Partition function of an Ising antiferromagnet on a 3×4 grid with both diagonals

Spins σ = ±1 on sites a to l have H = −ΣJσσ′ over 29 bonds.
J = −1: ab, ae, bc, be, bg, cd, cg, ch, dg, dh, ef, ej, fi, fj, fk, gh, gj, gl, jk, kl
J = −2: af, bf, cf, ei, fg, gk, hk, hl, ij
Bound ln Z at kT = 4.

Bounds are rounded outwards (lower ones down, upper ones up), and the gaps between them come from the printed numbers.

As a trial state, keep only the tree af, be, bg, cf, ch, dg, ei, gk, hk, hl, ij. Correlations multiply along it, with t₁ = tanh(1/4) = 0.2449 and t₂ = tanh(1/2) = 0.4621, so the other bonds' J⟨σσ⟩ are: ab via fchkg, −t₁²t₂⁴; ae via fchkgb, t₁³t₂⁴; bc via gkh, −t₁²t₂²; bf via gkhc, 2t₁²t₂³; cd via hkg, −t₁²t₂²; cg via hk, t₁t₂²; dh via gk, t₁t₂²; ef via bgkhc, −t₁³t₂³; ej via i, −t₂²; fg via chk, −2t₁t₂³; fi via chkgbe, t₁³t₂⁴; fj via chkgbei, −t₁³t₂⁵; fk via ch, t₁t₂²; gh via k, −t₂²; gj via bei, −t₁²t₂²; gl via kh, t₂³; jk via iebg, t₁²t₂³; kl via h, −t₂². Gibbs–Bogoliubov adds (−3t₂² + 3t₁t₂² + t₂³ − 3t₁²t₂² − 2t₁t₂³ + 3t₁²t₂³ − t₁³t₂³ − t₁²t₂⁴ + 2t₁³t₂⁴ − t₁³t₂⁵)/T to 12 ln 2 + 7 ln cosh(1/2) + 4 ln cosh(1/4), so ln Z ≥ 9.167. Retuning the tree's correlations gives 9.186, with hk moving most, to −0.37.

If a random tree contains each bond with probability ρ, then H is the mean of tree models with couplings J/ρ, and convexity bounds ln Z from above. With the three trees
af, bf, bg, cf, dh, ej, fj, gk, hl, ij, kl
ae, bc, bf, cg, dg, ef, ei, gl, hk, ij, jk
ab, af, be, cd, ch, fg, fi, fk, gh, gj, hl
equally likely, ln Z ≤ 12 ln 2 + (28/3) ln cosh(3/4) + (5/3) ln cosh(3/2) ≤ 12.154. Weighting all spanning trees by Π|J| makes ρ = |J| times the effective resistance: it runs from about 0.24 on gh to about 0.59 on hl. The unrounded values give 12.087.

Any n sites can hold Σρ ≤ n − 1, and within that limit the best ρ evens out |J|/ρ. Taking the densest part each time, and then contracting it, gives the bonds among a, b, c, e, f, g, h, i, j, k, l, with Σ|J| = 35 for ten tree bonds; then cd, dg, dh, with Σ|J| = 3 for one tree bond. So ln Z ≤ 12 ln 2 + 10 ln cosh(7/8) + ln cosh(3/4) ≤ 11.997, whatever the signs.

Splitting Z by the relative signs of some spins merges them into one, which feels the sum of their fields. Each line bounds one branch's ln Z with its own best ρ, after any constant ΣJσσ′/T among the merged spins.
f = g: field −2a − 3b − 3c − d − e − h − i − 2j − 3k − l; −1/2 + 11 ln 2 + 9 ln cosh(11/12) + ln cosh(3/4) ≤ 10.730
f = −g: field −2a − b − c + d − e + h − i + k + l; 1/2 + 11 ln 2 + 10 ln cosh(7/10) ≤ 10.398
f = g = b: field −3a − 4c − d − 2e − h − i − 2j − 3k − l; −5/4 + 10 ln 2 + ln cosh(1) + 7 ln cosh(13/14) + ln cosh(3/4) ≤ 9.037
f = g = −b: field −a − 2c − d − h − i − 2j − 3k − l; 1/4 + 10 ln 2 + 3 ln cosh(5/6) + 5 ln cosh(3/4) + ln cosh(1/2) ≤ 9.533
f = −g = b: field −3a − 2c + d − 2e + h − i + k + l; 1/4 + 10 ln 2 + 9 ln cosh(3/4) ≤ 9.506
f = −g = −b: field −a + d + h − i + k + l; 3/4 + 10 ln 2 + 3 ln cosh(2/3) + 2 ln cosh(5/8) + 4 ln cosh(1/2) ≤ 9.152
The table sums Z over these branches and those of further splits, giving each its own retuned tree for the lower bound. The spins are picked greedily for the upper bound, in an untimed search. Gaps are relative to ln Z − 12 ln 2, which by enumeration is 1.189.
spins merged | ln Z ≥ | ln Z ≤ | gap | time
fg | 9.273 | 11.271 | 168% | 0.1 s
fgb | 9.338 | 10.717 | 116% | 0.2 s
fgbh | 9.397 | 10.272 | 74% | 0.3 s
fgbhk | 9.428 | 10.008 | 49% | 0.5 s
fgbhke | 9.467 | 9.742 | 23% | 0.6 s
fgbhkei | 9.497 | 9.572 | 6.3% | 0.8 s
fgbhkeic | 9.507 | 9.508 | 0.084% | 0.2 s

Of 24 rings of 3 bonds, all are frustrated; of 48 rings of 4 bonds, none is frustrated. Enumeration gives the levels −16 (×6), −14 (×40), −12 (×104), −10 (×186), … and ln Z = 9.507. Bethe's choice ρ = 1 gives 10.017, which the bounds already show to be too high. At other temperatures, without branching, ln Z is bounded as follows.
T | tree ≥ | exact | reweighted ≤
16 | 8.38 | 8.42 | 8.58
8 | 8.56 | 8.67 | 9.32
2 | 11.39 | 12.01 | 20.04
1 | 17.96 | 18.63 | 38.71